Stacking of close-packed layers, with J₁, J₂, J₃, J₅, K and L

An infinite stack of close-packed layers has each layer in position A, B or C, unlike the one below. Let σᵢ = +1 if the step to layer i is A→B, B→C or C→A, and −1 otherwise. The energy is the sum over i of w = −J₁σᵢ₋₁σᵢ − J₂σᵢ₋₂σᵢ − J₃σᵢ₋₃σᵢ − J₅σᵢ₋₅σᵢ − Kσᵢ₋₃σᵢ₋₂σᵢ₋₁σᵢ − Lσᵢ₋₄σᵢ₋₃σᵢ₋₁σᵢ. Bound the least energy per layer, E₀, over all sequences, for (J₁, J₂, J₃, J₅, K, L) = (−2, −2, −1, −2, −2, 1), (−9, 6, 6, 8, −3, −1) and (−5, −3, −1, −2, −4, −3).

Call a layer h if its two neighbours have the same position, and c otherwise. Then σ changes sign exactly at the h layers, so the letters fix every term. A sequence is a walk v → v′ on 16 states, the last four symbols, and w(x) is the cost of appending x. For any function u, u(v′) − u(v) telescopes, so E₀ ≥ min [w + u(v′) − u(v)] over all steps. Any cycle's mean cost is an upper bound, and the best u reaches the minimum mean cycle.

For (−2, −2, −1, −2, −2, 1), no step is cheaper than appending h to hhcc, so E₀ ≥ −2 − 2 − 1 − 2 − 2 − 1 = −10.

v | w(c) | w(h)
cccc | 8 | −8
ccch | −2 | 2
cchc | −2 | 2
cchh | 0 | 0
chcc | 6 | −6
chch | 4 | −4
chhc | 4 | −4
chhh | −2 | 2
hccc | 4 | −4
hcch | 2 | −2
hchc | 2 | −2
hchh | −4 | 4
hhcc | 10 | −10
hhch | 0 | 0
hhhc | 0 | 0
hhhh | 2 | −2

Write the state as abde, with c = +1 and h = −1. A linear program finds the best polynomial u of each degree.
Karp's algorithm finds the cycle (cchhh) = 10H, which gives E₀ ≤ −14/5. Gaps are relative to the full range of the energy per layer, from the minimum to the maximum mean cycle, 54/5.
Degree 1, 4 coefficients: u = a + b − e gives E₀ ≥ −6, a gap of 30%.
Degree 2, 10 coefficients: u = (3a − 2b − 5d − 14e + 6ae − 5be − 10de)/9 gives E₀ ≥ −34/9, a gap of 9.1%.
Degree 3, 14 coefficients: u = (b + 12ae − 8a − 13d − 27e − 7ab − 10ad − 3be − 16de − 9abd − 22abe)/20 gives E₀ ≥ −14/5. Then no excess Δ = w + u(v′) − u(v) + 14/5 is negative:

v | u | Δ(c) | Δ(h)
cccc | −51/10 | 54/5 | 2/5
ccch | 1/2 | 0 | 32/5
cchc | −3/10 | 0 | 23/5
cchh | 21/10 | 13/5 | 0
chcc | −11/10 | 46/5 | 4/5
chch | −1/2 | 38/5 | 0
chhc | 19/10 | 3/5 | 0
chhh | −7/10 | 0 | 41/5
hccc | −7/10 | 12/5 | 0
hcch | 29/10 | 8/5 | 0
hchc | 3/10 | 17/5 | 0
hchh | 7/10 | 0 | 27/5
hhcc | −43/10 | 82/5 | 0
hhch | 31/10 | 0 | 2/5
hhhc | −3/2 | 0 | 37/5
hhhh | 27/10 | 3/5 | 4/5

Δ vanishes along chhh → hhhc → hhcc → hcch → cchh → chhh, which repeats (cchhh), the polytype 10H with layers ABCACACBAB, so E₀ = (J₁ − J₂ + J₃ + 5J₅ + 3K + 3L)/5 = −14/5. The only other such cycle, (chchh) = 10H, shares no state with it, so there is no residual entropy. Now vary L alone. As E₀ is concave, certificates at the crossings and limits (not shown) prove the whole table.

a ground state | E₀ | range
(ch) = 4H | L | L ≤ −17/2
(cchhh) = 10H | (3L − 17)/5 | −17/2 ≤ L ≤ 1
(chchh) = 10H | (−13 − L)/5 | 1 ≤ L ≤ 7/6
(chh) = 9R | (−5 − 3L)/3 | L ≥ 7/6

For (−9, 6, 6, 8, −3, −1), no step is cheaper than appending h to ccch, so E₀ ≥ −9 − 6 − 6 − 8 − 3 − 1 = −33.

v | w(c) | w(h)
cccc | −7 | 7
ccch | 33 | −33
cchc | 15 | −15
cchh | −1 | 1
chcc | 7 | −7
chch | 15 | −15
chhc | −3 | 3
chhh | 13 | −13
hccc | 9 | −9
hcch | 17 | −17
hchc | −1 | 1
hchh | 15 | −15
hhcc | −9 | 9
hhch | 31 | −31
hhhc | 13 | −13
hhhh | −3 | 3

Karp's algorithm finds the cycle (chhhh) = 15R, which gives E₀ ≤ −15. Gaps are relative to the full range, 146/5.
Degree 1, 4 coefficients: u = −a − b − 8d − 7e gives E₀ ≥ −17, a gap of 6.8%.
Degree 2, 10 coefficients: u = ad − 2b − 8d − 7e − ab − ae − 2bd gives E₀ ≥ −15. Then no excess Δ = w + u(v′) − u(v) + 15 is negative:

v | u | Δ(c) | Δ(h)
cccc | −20 | 8 | 38
ccch | −4 | 50 | 0
cchc | −2 | 22 | 8
cchh | 14 | 0 | 18
chcc | −10 | 14 | 12
chch | 6 | 28 | 10
chhc | 0 | 0 | 18
chhh | 16 | 14 | 0
hccc | −18 | 22 | 20
hcch | −6 | 36 | 18
hchc | 4 | 0 | 18
hchh | 16 | 14 | 0
hhcc | −12 | 0 | 30
hhch | 0 | 50 | 0
hhhc | 2 | 14 | 0
hhhh | 14 | 0 | 18

Δ vanishes along hhhh → hhhc → hhch → hchh → chhh → hhhh, which repeats (chhhh), the polytype 15R with layers ABCBCBCACACABAB, so E₀ = (3J₁ − J₂ − J₃ − 5J₅ − K − L)/5 = −15. No other cycle ties. A cheapest fault, …(chhhh) chhhchhhh (chhhh)…, pays 14 on chhh → hhhc. Now vary K alone.

a ground state | E₀ | range
(cchh) = 12R | K | K ≤ −23
(ccchh) = 5H | (3K − 46)/5 | −23 ≤ K ≤ −8
(chhhh) = 15R | (−78 − K)/5 | −8 ≤ K ≤ 7
(c) = 3C | −10 − K | K ≥ 7

For (−5, −3, −1, −2, −4, −3), no step is cheaper than appending h to cccc, so E₀ ≥ −5 − 3 − 1 − 2 − 4 − 3 = −18.

v | w(c) | w(h)
cccc | 18 | −18
ccch | 6 | −6
cchc | 4 | −4
cchh | 4 | −4
chcc | 8 | −8
chch | 4 | −4
chhc | 2 | −2
chhh | −6 | 6
hccc | 14 | −14
hcch | 10 | −10
hchc | 8 | −8
hchh | 0 | 0
hhcc | 12 | −12
hhch | 0 | 0
hhhc | −2 | 2
hhhh | −2 | 2

Karp's algorithm finds the cycle (cchhh) = 10H, which gives E₀ ≤ −34/5. Gaps are relative to the full range, 124/5.
Degree 1, 4 coefficients: u = −2a − 3b − 4d − 4e gives E₀ ≥ −10, a gap of 13%.
Degree 2, 10 coefficients: u = (−4a − 8b − 12d − 21e − 15be)/5 gives E₀ ≥ −34/5. Then no excess Δ = w + u(v′) − u(v) + 34/5 is negative:

v | u | Δ(c) | Δ(h)
cccc | −12 | 124/5 | 16/5
ccch | 12/5 | 16/5 | 28/5
cchc | −36/5 | 76/5 | 48/5
cchh | 36/5 | 28/5 | 0
chcc | −14/5 | 36/5 | 28/5
chch | −2/5 | 28/5 | 12
chhc | 2 | 28/5 | 4
chhh | 22/5 | 0 | 72/5
hccc | −52/5 | 96/5 | 28/5
hcch | 4 | 28/5 | 0
hchc | −28/5 | 88/5 | 4
hchh | 44/5 | 0 | 12/5
hhcc | −6/5 | 48/5 | 0
hhch | 6/5 | 0 | 72/5
hhhc | 18/5 | 0 | 32/5
hhhh | 6 | 12/5 | 44/5

Δ vanishes along chhh → hhhc → hhcc → hcch → cchh → chhh, which repeats (cchhh), the polytype 10H with layers ABCACACBAB, so E₀ = (J₁ − J₂ + J₃ + 5J₅ + 3K + 3L)/5 = −34/5. No other cycle ties. A cheapest fault, …(cchhh) cchhcchhh (cchhh)…, pays 28/5 on cchh → chhc and 28/5 on chhc → hhcc, or 56/5 in all. Now vary J₂ alone.

a ground state | E₀ | range
(ch) = 4H | 1 + J₂ | J₂ ≤ −7
(cchhh) = 10H | (−37 − J₂)/5 | −7 ≤ J₂ ≤ 8
(h) = 2H | −1 − J₂ | J₂ ≥ 8